Local energies for the Bose–Hubbard model on an open chain of three sites

The bonds ⟨ij⟩ are 1–2, 2–3. N bosons have H = −Σ t(bᵢ†bⱼ + bⱼ†bᵢ) + Σ U nᵢ(nᵢ − 1)/2. Enclose the lowest eigenvalue E₀ for
  (a) N = 3; t = 2; U = −1
  (b) N = 3; t = 1; U = 8
  (c) N = 3; t = 1; U = 12

Bounds are rounded outwards (lower ones down, upper ones up). Percentages come from the rounded numbers as printed.

(a) Use the symmetric wavefunction ψ of the N positions, labelled by the sites' occupations. A hop from a site with n bosons then carries a factor n. No off-diagonal element is positive, so by Perron–Frobenius some ground state is nonnegative and has every symmetry. Up to the site permutation (1 3), the amplitudes (with their weights) are ψ₁ on 300 (2), ψ₂ on 210 (6), ψ₃ on 201 (6), ψ₄ on 120 (6), ψ₅ on 111 (6), ψ₆ on 030 (1). The weight w counts the configurations that share an amplitude, times N!/Π nᵢ!. H is symmetric for the squared norm Σ wψ², and ⟨H⟩ = Σ wψ(Hψ)/Σ wψ². On the amplitudes, H acts as
  (Hψ)₁ = −3ψ₁ − 6ψ₂
  (Hψ)₂ = −2ψ₁ − ψ₂ − 2ψ₃ − 4ψ₄
  (Hψ)₃ = −2ψ₂ − ψ₃ − 4ψ₅
  (Hψ)₄ = −4ψ₂ − ψ₄ − 4ψ₅ − 2ψ₆
  (Hψ)₅ = −4ψ₃ − 4ψ₄
  (Hψ)₆ = −12ψ₄ − 3ψ₆
The row sums are −9, −9, −7, −11, −8, −15, so E₀ ≥ −15 (Gershgorin).

For any positive ψ, the lowest level is a weighted average of the entry-by-entry ratios Hψ/ψ, as the overlap of ψ with that nonnegative ground state shows. So the least ratio is a lower bound (Barta), while ⟨H⟩ is an upper bound. ψ = (2, 2, 2, 3, 2, 5) gives Hψ = (−18, −22, −14, −29, −20, −51), with ratios of about −9, −11, −7, −9.67, −10, −10.2. The least gives E₀ ≥ −11, and ⟨H⟩ = (−72 − 264 − 168 − 522 − 240 − 255)/(8 + 24 + 24 + 54 + 24 + 25) = −507/53 ≤ −9.5660.

ψ = (7, 8, 5, 11, 7, 19) gives Hψ = (−69, −76, −49, −109, −64, −189), with ratios of about −9.86, −9.5, −9.8, −9.91, −9.14, −9.95. The least gives E₀ ≥ −189/19 ≥ −9.9474, and ⟨H⟩ = (−966 − 3648 − 1470 − 7194 − 2688 − 3591)/(98 + 384 + 150 + 726 + 294 + 361) = −6519/671 ≤ −9.7153.

ψ = (17, 19, 12, 27, 16, 48) gives Hψ = (−165, −185, −114, −263, −156, −468), with ratios of about −9.71, −9.74, −9.5, −9.74, −9.75, −9.75. The least gives E₀ ≥ −39/4 = −9.75, and ⟨H⟩ = (−5610 − 21090 − 8208 − 42606 − 14976 − 22464)/(578 + 2166 + 864 + 4374 + 1536 + 2304) = −2499/257 ≤ −9.7237.

Hence −9.75 ≤ E₀ ≤ −9.7237, a gap of 0.39% of the trial energy's depth below the best unsymmetrized configuration (at −3). Numerically (uncertified) E₀ ≈ −9.7242, so the lower bound has 98% of the slack.

(b) Now
  (Hψ)₁ = 24ψ₁ − 3ψ₂
  (Hψ)₂ = −ψ₁ + 8ψ₂ − ψ₃ − 2ψ₄
  (Hψ)₃ = −ψ₂ + 8ψ₃ − 2ψ₅
  (Hψ)₄ = −2ψ₂ + 8ψ₄ − 2ψ₅ − ψ₆
  (Hψ)₅ = −2ψ₃ − 2ψ₄
  (Hψ)₆ = −6ψ₄ + 24ψ₆
The row sums are 21, 4, 5, 3, −4, 18, so E₀ ≥ −4.

ψ = (1, 1, 1, 1, 3, 1) gives Hψ = (21, 4, 1, −1, −4, 18), with ratios of about 21, 4, 1, −1, −1.33, 18. The least gives E₀ ≥ −4/3 ≥ −1.3334, and ⟨H⟩ = (42 + 24 + 6 − 6 − 72 + 18)/(2 + 6 + 6 + 6 + 54 + 1) = 0.16.

ψ = (1, 2, 5, 5, 19, 2) gives Hψ = (18, 0, 0, −4, −20, 18), with ratios of about 18, 0, 0, −0.8, −1.05, 9. The least gives E₀ ≥ −20/19 ≥ −1.0527, and ⟨H⟩ = (36 − 120 − 2280 + 36)/(2 + 24 + 150 + 150 + 2166 + 4) = −97/104 ≤ −0.9326.

ψ = (1, 7, 19, 20, 80, 5) gives Hψ = (3, −4, −15, −19, −78, 0), with ratios of about 3, −0.57, −0.79, −0.95, −0.975, 0. The least gives E₀ ≥ −0.975, and ⟨H⟩ = (6 − 168 − 1710 − 2280 − 37440)/(2 + 294 + 2166 + 2400 + 38400 + 25) ≤ −0.9608.

Hence −0.975 ≤ E₀ ≤ −0.9608, a gap of 1.5% of the trial energy's depth below the best unsymmetrized configuration (at 0). Numerically E₀ ≈ −0.9612, so the lower bound has 97% of the slack.

(c) Now
  (Hψ)₁ = 36ψ₁ − 3ψ₂
  (Hψ)₂ = −ψ₁ + 12ψ₂ − ψ₃ − 2ψ₄
  (Hψ)₃ = −ψ₂ + 12ψ₃ − 2ψ₅
  (Hψ)₄ = −2ψ₂ + 12ψ₄ − 2ψ₅ − ψ₆
  (Hψ)₅ = −2ψ₃ − 2ψ₄
  (Hψ)₆ = −6ψ₄ + 36ψ₆
The row sums are 33, 8, 9, 7, −4, 30, so E₀ ≥ −4.

ψ = (1, 1, 1, 1, 4, 1) gives Hψ = (33, 8, 3, 1, −4, 30), with ratios 33, 8, 3, 1, −1, 30. The least gives E₀ ≥ −1, and ⟨H⟩ = (66 + 48 + 18 + 6 − 96 + 30)/(2 + 6 + 6 + 6 + 96 + 1) = 8/13 ≤ 0.6154.

ψ = (1, 1, 3, 3, 17, 1) gives Hψ = (33, 2, 1, −1, −12, 18), with ratios of about 33, 2, 0.33, −0.33, −0.71, 18. The least gives E₀ ≥ −12/17 ≥ −0.7059, and ⟨H⟩ = (66 + 12 + 18 − 18 − 1224 + 18)/(2 + 6 + 54 + 54 + 1734 + 1) = −376/617 ≤ −0.6094.

ψ = (1, 3, 12, 12, 72, 2) gives Hψ = (27, −1, −3, −8, −48, 0), with ratios of about 27, −0.33, −0.25, −0.67, −0.67, 0. The least gives E₀ ≥ −2/3 ≥ −0.6667, and ⟨H⟩ = (54 − 18 − 216 − 576 − 20736)/(2 + 54 + 864 + 864 + 31104 + 4) = −1791/2741 ≤ −0.6534.

Hence −0.6667 ≤ E₀ ≤ −0.6534, a gap of 2.0% of the trial energy's depth below the best unsymmetrized configuration (at 0). Numerically E₀ ≈ −0.6551, so the lower bound has 87% of the slack.